Zero-point energy of HBaCl with the exact kinetic energy

In HBaCl, let ρ₁ and ρ₂ be the vectors from the central Ba to H and Cl, in units of 2.275 and 2.74 Å, and θ the angle between them. Put uᵢ = 1/|ρᵢ|, zᵢ = 1 − uᵢ and d = cos θ + 0.468. With the commonest isotopes and the centre of mass removed, in cm⁻¹,

H = −3.232∇₁² − 0.06421∇₂² − (0.1537∇₁ + 0.1276∇₂)² + V₁ + V₂ + (3.232u₁² + 0.06421u₂²)(1890d² − 680d³) + W,
V₁ = 100000z₁² − 11000z₁³ + 10000z₁⁶,
V₂ = 216000z₂² − 343000z₂³ + 20000000z₂⁶,
W = 21000z₁z₂ + 9100z₁u₁d + 11000z₂u₁d.

The potential was fitted to B3LYP/def2-TZVPP gradients near equilibrium, except for the sixth powers, which were added to keep each Vᵢ above most of its quadratic term. The rounded numbers define H. Bound the lowest of its levels E₀ ≤ E₁ ≤ … with zero angular momentum. All claims are about this model, not about experiment.

Bounds, including any figure marked "at least", are rounded outwards (lower ones down, upper ones up), and the coefficients of inequalities in the safe direction. Gaps and percentages come from the printed bounds.

Three steps lead to a solvable operator below H. The term with the sum of gradients is the central Ba atom's kinetic energy, which is nonnegative and is dropped. By Sturm's theorem V₁ ≥ 94000z₁² and V₂ ≥ 174000z₂². And completing squares, 21000z₁z₂ ≥ −3380z₁² − 32700z₂², 9100z₁u₁d ≥ −22500z₁² − 285·3.232u₁²d² and 11000z₂u₁d ≥ −32900z₂² − 285·3.232u₁²d²; the bend on the other bond is lowered by the same 570d², to match.

At zero angular momentum ψ depends only on the lengths ρᵢ and on c = cos θ, and on ρ₁ρ₂ψ each −∇ᵢ² acts as −∂²/∂ρᵢ² + uᵢ²L², with L² = −∂_c(1 − c²)∂_c. What is left therefore separates, since both bonds see the same angular operator L² + 1320d² − 680d³. Its lowest levels λ are at least 31.04 and 93.28, as found in Legendre polynomials with the potential among high degrees replaced by its minimum.

Each bond is then a Kratzer problem k(−∂²/∂ρ² + λu²) + Dz², with levels D(1 − g/n²) for g = D/k and n = v + ½ + √(g + λ + ¼), v = 0, 1, …. For Ba–H, k = 3.232 and D = 94000 − 3380 − 22500 = 68120, so g ≈ 21076.7 and the lowest has n − √g ≈ 0.607724 and an energy of at least 566.74. For Ba–Cl, k = 0.06421 and D = 174000 − 32700 − 32900 = 108400, so g ≈ 1688210 and the lowest has n − √g ≈ 0.512041 and an energy of at least 85.38. Adding the two bonds' energies at the same λ, for quanta (v₁, v₂, angular), gives E₀ ≥ 652.12 from (0, 0, 0), E₁ ≥ 818.59 from (0, 1, 0), E₂ ≥ 854.04 from (0, 0, 1) and E₃ ≥ 984.68 from (0, 2, 0) (100 ms).

That bound on E₀ is 169 under the best upper bound below, or 21% of E₀. In the best trial state below (uncertified), the central atom's kinetic energy accounts for 16 of it, the lowered stretching curves for 30 and the cross terms for 109; the other 14 is gained by relaxing the state.

Temple's inequality needs a bound on E₁ above E₀ ≈ 821.0, and 818.59 is below it. Call the separable operator H₀. The levels of H₀ + t(H − H₀) rise with t, so a lower bound at one t holds at all larger t, and for H. If at some t a level's Ritz value is under the known bound on the next, Lehmann's method bounds that level and all lower ones from below. Starting from the separable state (0, 2, 0), with 520 functions (29 s):

t | known | Ritz value of the level beneath, at this t | new bounds
0.5 | E₃ ≥ 984.68 | 972.2 | E₂ ≥ 971.3
0.58 | E₂ ≥ 971.3 | 964.6 | E₁ ≥ 963.6

Now take ρ₁^175.3 exp(−175ρ₁) ρ₂^1639.2 exp(−1638ρ₂) (1 − cos θ)^28(1 + cos θ)^10 times a polynomial in ρ₁, ρ₂ and cos θ. All integrals are rational multiples of its norm (4.2 s). The Ritz energy ε is an upper bound, and with E₁ ≥ 963.6 and the variance σ², Temple's lower bound is ε − σ²/(963.6 − ε), provided that the denominator is positive.

degree | functions | ε | σ² | Temple's bound | gap/E₀
0 | 1 | 825 | 3399 | 800 | 3.0%
2 | 10 | 821.6 | 417.2 | 818.6 | 0.37%
4 | 35 | 821.12 | 84.23 | 820.52 | 0.073%
6 | 84 | 821.06 | 24.77 | 820.88 | 0.022%
8 | 165 | 821.043 | 8.457 | 820.983 | 0.0073%
10 | 286 | 821.040 | 3.251 | 821.016 | 0.0029%

So 821.016 ≤ E₀ ≤ 821.040 for HBaCl. The harmonic frequencies of this H are 1142.26, 279.68 and 233.56, and half their sum, 827.75, is too high by at least 6.7. The best state has ⟨z₁⟩ = 0.00747, ⟨z₂⟩ = 0.00113 and ⟨d⟩ = −0.0059, uncertified.

Gaps and ratios use the printed bounds unless stated. Intermediate decimals and uncertified values are each rounded from full precision. The final lower bound is the row of degree 10.